Squares of differential operators for a quartic dispersion

(a) On the line, with p = −i d/dx, let H = p⁴ + (1/2)px²p + x⁴ + 4x². Enclose E₀, the infimum of ⟨H⟩.
(b) As in (a), with H = p⁴ + (1/2)px²p + 2x⁴ + 4x².
(c) As in (a), with H = p⁴ + (1/2)px²p + 3x⁴ + 4x².

Bounds are rounded outwards (lower ones down, upper ones up). Gaps and percentages come from the rounded numbers as printed.

(a) H is real, so take ψ real. Products are reduced by parts: ∫fψψ′ = −½∫f′ψ², ∫fψ′ψ″ = −½∫f′ψ′² and ∫fψψ″ = ∫(½f″ψ² − fψ′²).

The squares
  ‖ψ″ − (1/4)x²ψ + ψ‖² = ⟨p⁴ + (1/2)px²p − 2p² + (1/16)x⁴ − (1/2)x² + 1/2⟩
  (15/16)‖x²ψ − (28/75)ψ‖² = ⟨(15/16)x⁴ − (7/10)x² + 49/375⟩
  2‖ψ′ + (8/5)xψ‖² = ⟨2p² + (128/25)x² − 16/5⟩
  (2/25)‖xψ‖² = ⟨(2/25)x²⟩
add up to ⟨H − 1927/750⟩, so E₀ ≥ 1927/750 > 2.569.

Mixing xψ′ into the squares does better:
  ‖ψ″ + x²ψ + (25/16)xψ′ + (9/8)ψ‖² = ⟨p⁴ + (113/256)px²p − (61/16)p² + x⁴ − (39/16)x² + 193/128⟩
  (15/256)‖xψ′ − (2/15)ψ‖² = ⟨(15/256)px²p + 17/1920⟩
  (61/16)‖ψ′ + (79/61)xψ‖² = ⟨(61/16)p² + (6241/976)x² − 79/16⟩
  (21/488)‖xψ‖² = ⟨(21/488)x²⟩
These add up to ⟨H − 821/240⟩, so E₀ ≥ 821/240 > 3.420.

The state e^(−2x²/3) has ⟨p⁴⟩ = 4/3, ⟨px²p⟩ = 3/4, ⟨x⁴⟩ = 27/64 and ⟨x²⟩ = 3/8, so E₀ ≤ 4/3 + 3/8 + 27/64 + 3/2 = 697/192 < 3.631.

So 3.420 ≤ E₀ ≤ 3.631, a gap of 6.4% of the height above the least value of H's Weyl symbol (3.32). Numerically (uncertified) E₀ ≈ 3.5664. On the same scale the lower bounds 2.569 and 3.420 miss it by 30% and 4.4%, and the upper by 1.9%.

(b) The squares
  ‖ψ″ − (1/4)x²ψ + ψ‖² = ⟨p⁴ + (1/2)px²p − 2p² + (1/16)x⁴ − (1/2)x² + 1/2⟩
  (31/16)‖x²ψ − (8/31)ψ‖² = ⟨(31/16)x⁴ − x² + 4/31⟩
  2‖ψ′ + (13/8)xψ‖² = ⟨2p² + (169/32)x² − 13/4⟩
  (7/32)‖xψ‖² = ⟨(7/32)x²⟩
add up to ⟨H − 325/124⟩, so E₀ ≥ 325/124 > 2.620.

Mixing xψ′ into the squares does better:
  ‖ψ″ + (7/5)x²ψ + (9/5)xψ′ + (29/25)ψ‖² = ⟨p⁴ + (11/25)px²p − (103/25)p² + (49/25)x⁴ − (539/125)x² + 1286/625⟩
  (1/25)‖x²ψ + xψ′ + (2/5)ψ‖² = ⟨(1/25)px²p + (1/25)x⁴ − (11/125)x² − 6/625⟩
  (1/50)‖xψ′ + (4/5)ψ‖² = ⟨(1/50)px²p − 2/625⟩
  (103/25)‖ψ′ + (147/103)xψ‖² = ⟨(103/25)p² + (21609/2575)x² − 147/25⟩
  (21/2575)‖xψ‖² = ⟨(21/2575)x²⟩
These add up to ⟨H − 2397/625⟩, so E₀ ≥ 2397/625 > 3.835.

The state e^(−3x²/4) has ⟨p⁴⟩ = 27/16, ⟨px²p⟩ = 3/4, ⟨x⁴⟩ = 1/3 and ⟨x²⟩ = 1/3, so E₀ ≤ 27/16 + 3/8 + 2/3 + 4/3 = 65/16 < 4.063.

The state (1 − x²/6)e^(−x²/2) has ⟨p⁴⟩ = 235/164, ⟨px²p⟩ = 131/164, ⟨x⁴⟩ = 59/164 and ⟨x²⟩ = 29/82, so E₀ ≤ 235/164 + 131/328 + 59/82 + 58/41 = 1301/328 < 3.967.

So 3.835 ≤ E₀ ≤ 3.967, a gap of 3.6% of the height above the least value of H's Weyl symbol (3.70). Numerically (uncertified) E₀ ≈ 3.9478. On the same scale the lower bounds 2.620 and 3.835 miss it by 36% and 3.0%, and the upper bounds 4.063 and 3.967 by 3.1% and 0.52%.

(c) The squares
  ‖ψ″ − (1/4)x²ψ + ψ‖² = ⟨p⁴ + (1/2)px²p − 2p² + (1/16)x⁴ − (1/2)x² + 1/2⟩
  (47/16)‖x²ψ − (16/47)ψ‖² = ⟨(47/16)x⁴ − 2x² + 16/47⟩
  2‖ψ′ + (7/4)xψ‖² = ⟨2p² + (49/8)x² − 7/2⟩
  (3/8)‖xψ‖² = ⟨(3/8)x²⟩
add up to ⟨H − 125/47⟩, so E₀ ≥ 125/47 > 2.65.

The state e^(−3x²/4) has ⟨p⁴⟩ = 27/16, ⟨px²p⟩ = 3/4, ⟨x⁴⟩ = 1/3 and ⟨x²⟩ = 1/3, so E₀ ≤ 27/16 + 3/8 + 1 + 4/3 = 211/48 < 4.40.

The state (1 − x²/6)e^(−x²/2) has ⟨p⁴⟩ = 235/164, ⟨px²p⟩ = 131/164, ⟨x⁴⟩ = 59/164 and ⟨x²⟩ = 29/82, so E₀ ≤ 235/164 + 131/328 + 177/164 + 58/41 = 1419/328 < 4.33.

So 2.65 ≤ E₀ ≤ 4.33, a gap of 42% of the height above the least value of H's Weyl symbol (4.03). Numerically (uncertified) E₀ ≈ 4.276. On the same scale the lower bound misses it by 40%, and the upper bounds 4.40 and 4.33 by 3.1% and 1.3%.